The Neumann gap of a pentomino

· · A
B C D
E · ·

With ∂ψ/∂n = 0 on the boundary of these 5 unit squares, the continuum −∇² has λ₁ = 0. Bound λ₂. Where is its eigenfunction steepest?

Bounds are rounded outwards (lower ones down, upper ones up). Widths come from the printed bounds.

Let m be the mean of ψ on a square. Over adjacent pairs, Σ(m − m′)² ≤ ∫|∇ψ|², and the variance within the squares is at most ∫|∇ψ|²/π². Adding the variances between and within them gives 1/λ₂ ≤ 1/a + 1/π², where a is the gap of the squares' graph Laplacian.

The graph is a tree. Join every pair of squares by its path. By Cauchy–Schwarz, 5/a is at most the largest total length of the paths through one link.

link | smaller side | sizes | each side's summed distances to it | total length
BC | BE | 2, 3 | 1, 3 | 2×3 + 3×1 + 2×3 = 15
CD | AD | 2, 3 | 1, 3 | 2×3 + 3×1 + 2×3 = 15
AD | A | 1, 4 | 0, 6 | 4 + 6 = 10
BE | E | 1, 4 | 0, 6 | 4 + 6 = 10

So a ≥ 1/3 and λ₂ ≥ 0.322. The Laplacian has the diagonal (1, 2, 2, 2, 1). With 0.381 taken off it, the pivots are 0.619, 1.62, 1.00, −0.995, 0.0027. Only D's is negative, so a > 0.381 and λ₂ ≥ 0.366. From above, try a bilinear ψ with these corner values:

  ·   · −16 −15
 12   6  −9 −14
 14   9  −6 −12
 15  16   ·   ·

Summed from A to E, ∫|∇ψ|² = (156 + 220 + 1404 + 220 + 156)/6 = 1078/3, ∫ψ² = (6630 + 3892 + 702 + 3892 + 6630)/36 = 10873/18 and ∫ψ = 0. Without its mean, ψ gives λ₂ ≤ 0.595. On triangles of diameter h, Crouzeix–Raviart elements with Liu's correction, and conforming linear ones, give these lower and upper bounds:

h | edges | lower | upper | width/upper | time
1 | 36 | 0.439 | 0.593 | 26% | 5 ms
1/2 | 132 | 0.474 | 0.532 | 11% | 8 ms
1/4 | 504 | 0.489 | 0.512 | 4.5% | 20 ms
1/8 | 1968 | 0.4957 | 0.5040 | 1.6% | 60 ms (also bounding λ₃ to λ₆)

As the last mesh also gives λ₃ ≥ 2.07, the level is simple. An accurate trial state spends these percentages of its kinetic energy in each square, uncertified (rounding makes the sum 99%):

 ·  ·  7
16 53 16
 7  ·  ·

B, C and D take 85% of it, on 60% of the area.